A moment bootstrap for the extended Hubbard model on the trimerized chain at n = 1

Spin-½ electrons move on an infinite one-dimensional lattice with sites A, B and C in each cell. Each cell's bonds, with the far end's cell offset in brackets, are of two types:
  α (in trimers): A–B, B–C, with t = 1, V = 0.5
  β (between trimers): C–A(1), with t = 0.5, V = 0.25
Each site has two bonds.

  H = Σ_bonds [−t T_ij + V q_i q_j] + Σ_sites (U/2) q_i²,

with T_ij = Σ_σ (c†_iσ c_jσ + h.c.) and q_i = n_i − 1. Here U = 6. There is n = 1 electron per site, and e is the ground-state energy per site. Which families of operators raise the lower bound on e most?

Bounds on e are rounded outwards (lower ones down, upper ones up). Gaps and percentages come from the rounded bounds.

For any operators O_a, the matrix ⟨O_a† O_b⟩ is positive semidefinite. The expectation values (moments) of a ground state averaged over the symmetries of H, particle–hole included, obey this. So the least energy of all symmetric moments that do, and that have the given density, is a lower bound, which a sum of squares certifies. Sites are named by position, so B1 is site B of cell 1. The equations of motion
  [c↑(A1), H] = −0.5 c↑(C0) + 6(n↓(A1) − ½) c↑(A1) − c↑(B1) + 0.25 q(C0) c↑(A1) + 0.5 q(B1) c↑(A1),
  [c↑(B0), H] = −[c↑(A0) + c↑(C0)] + 6(n↓(B0) − ½) c↑(B0) + 0.5 [q(A0) + q(C0)] c↑(B0)
suggest which O to try.

Positive density matrices on single bonds, kept throughout, give e ≥ −0.81694. At that optimum the amplitudes g = ⟨c†_i↑ c_j↑⟩ around site A have Σg² = 2 × 0.395² ≈ 0.312, above Pauli's limit ⟨n↑⟩(1 − ⟨n↑⟩) = 0.500 × 0.500 ≈ 0.250. Operators are taken from windows: those of radius 0 to 5, counted in bonds, around the sites C0 A1 hold 2, 4, 6, 8, 10 and 12 sites. Taking as O every c_i and c†_i in the largest window gives −0.76980. That optimum has Σg² = 2 × 0.322² ≈ 0.207. The site is empty, spin up, spin down or doubly occupied with probabilities 0.059, 0.441, 0.441 and 0.059, for which Cauchy–Schwarz allows 0.441(√0.059 + √0.059)² ≈ 0.104, so no state has these moments. Adding b_iσ = (2n_i,−σ − 1)c_iσ gives −0.45313. With windows of radius 0, 1, 2, 3 and 5 this bound is −0.81694, −0.59867, −0.45523, −0.45338 and −0.45313.

Upper bounds come from trial states. Uncorrelated sites, filled at random so as to minimize just the on-site terms, have energy 0. A Hartree–Fock state in a doubled cell (local spins up to 0.46, hardly any net spin) gives e ≤ −0.26491. Matrix-product states of bond dimension 16, 40 and 100 give e ≤ −0.35057, −0.35085 and −0.35088. A gap is the distance from a lower bound to −0.35088, relative to the energy 0.35088 gained over the uncorrelated sites.

Each round now tries every remaining family and keeps the best. One-site operators fill the window of radius 5, and the others that of radius 4, which has 9 bonds. Here a pair i, j is a bond; a triple i, j, k is any three connected sites; l is two bonds from i; S is the spin. Adjoints and all spin components are included. The 4-site ρ is the density matrix of the sites B0 C0 A1 B1. A ground state also has ⟨[H, O]⟩ = 0, which is tried for number-conserving O of low degree whose equation needs no new moments. Trials above a size limit were skipped. Each entry is the rise of the rounded lower bound, in percent of the distance 0.10225 from −0.45313 to the upper bound, and 0 stands for anything under 0.05.
family | new moments at first | round 1 | round 2 | round 3 | round 4 | round 5 | round 6
{n_i, n_i², S_i, c†_i c_j} | 132 | 22.7 | 6.2 | 0 | 0 | 0 | 0
{c_i c_i, c_i c_j} | 46 | 0 | 0 | 0 | 0 | 0 | 0
q_i c_j | 74 | 33.4 | 9.8 | kept | kept | kept | kept
S_i c_j | 96 | 67.8 | kept | kept | kept | kept | kept
c†_i c_j c_j | 73 | 9.2 | 1.2 | 5.6 | 1.3 | 0.9 | kept
q_i q_j | 16 | 0 | 0 | 0 | 0 | 0 | 0
{c†_i b_j, b†_i b_j} | 231 | 3.7 | 0 | 0 | 0 | 0 | not tried
c†_i c_j c_k | 337 | 16.1 | 6.2 | 10.3 | kept | kept | kept
q_i q_j c_k | 160 | 0.8 | 0.1 | 0.5 | 0 | 0 | not tried
q_i c_l | 72 | 1.6 | 0.4 | 3.3 | 0.4 | 0.4 | not tried
S_i c_l | 96 | 21.3 | 4.5 | 5.1 | 1.5 | kept | kept
4-site ρ | 264 | 30.5 | 9.8 | 2.7 | 0.9 | 0.8 | 0.6
⟨[H, O]⟩ = 0 | 0 | no equations | no equations | 0.1 | 0.2 | 0.2 | 0.1
Once q_i c_j is in, the gain from c†_i c_j c_j grows from 1.2% to 5.6%. Most of what q_i c_j offered in round 1 is also supplied by S_i c_j. Most of what 4-site ρ offered in round 1 is also supplied by S_i c_j.

In the ladder each row adds to those above it. The last columns are some uncertified means at one optimum. Sums and limits use their unrounded values.
added | moments | largest matrix | seconds for this solve alone | lower bound | gap | q_i² on A and C | T_ij on α | T_ij on β | S_i·S_j on α | S_i·S_j on β | Σg² | its Cauchy–Schwarz limit
bonds only | 14 | 4 | <0.1 | −0.81694 | 133% | 0.194 | 1.581 | 1.581 | −0.605 | −0.605 | 0.312 | 0.156
c_i | 23 | 12 | <0.1 | −0.76980 | 119% | 0.117 | 1.288 | 1.288 | −0.662 | −0.662 | 0.207 | 0.104
b_i | 46 | 24 | <0.1 | −0.45313 | 29% | 0.099 | 0.995 | 0.567 | −0.552 | −0.378 | 0.082 | 0.089
S_i c_j | 142 | 42 | <0.1 | −0.38384 | 9.4% | 0.100 | 0.899 | 0.551 | −0.416 | −0.362 | 0.069 | 0.090
q_i c_j | 252 | 60 | <0.1 | −0.37381 | 6.5% | 0.095 | 0.886 | 0.512 | −0.419 | −0.372 | 0.065 | 0.086
c†_i c_j c_k | 821 | 108 | 0.7 | −0.36328 | 3.5% | 0.091 | 0.873 | 0.462 | −0.421 | −0.376 | 0.061 | 0.083
S_i c_l | 1119 | 124 | 1 | −0.36176 | 3.1% | 0.091 | 0.871 | 0.453 | −0.420 | −0.364 | 0.060 | 0.083
c†_i c_j c_j | 1379 | 142 | 2 | −0.36084 | 2.8% | 0.090 | 0.869 | 0.444 | −0.421 | −0.361 | 0.060 | 0.082
4-site ρ | 1580 | 142 | 3 | −0.36023 | 2.7% | 0.090 | 0.869 | 0.442 | −0.421 | −0.358 | 0.059 | 0.082
A spin with two neighbours has Σ_j S_i·S_j ≥ −1. In the row 'b_i', site A holds a spin with probability 0.901, which allows −0.901, yet the sum is −0.930. The later rows respect this to 0.01 at that site.

From the bound −0.36023 after round 6, leaving out c_i costs 0.00676; S_i c_j costs 0.00509; b_i costs 0.00410; c†_i c_j c_k costs 0.00384; q_i c_j costs 0.00193; S_i c_l costs 0.00114; c†_i c_j c_j costs 0.00067; 4-site ρ costs 0.00061.

The gap 0.00935 of the best bound splits among the terms of H by the difference of their uncertified means:
term | coefficient per site | mean in the bound | in the best trial state | part of the gap
q_i² on A and C | 2 | 0.09046 | 0.08626 | −0.00840
q_i² on B | 1 | 0.13586 | 0.13557 | −0.00029
T_ij on α bonds | −2/3 | 0.86948 | 0.86755 | 0.00129
q_i q_j on α bonds | 1/3 | −0.06670 | −0.06658 | 0.00004
T_ij on β bonds | −1/6 | 0.44185 | 0.34401 | 0.01631
q_i q_j on β bonds | 1/12 | −0.01767 | −0.01310 | 0.00038
These approximate parts add up to 0.00933.

Result: −0.36023 ≤ e ≤ −0.35088, a gap of 2.7%. The best mean-field energy found, −0.26491, is too high by 0.08597 to 0.09532.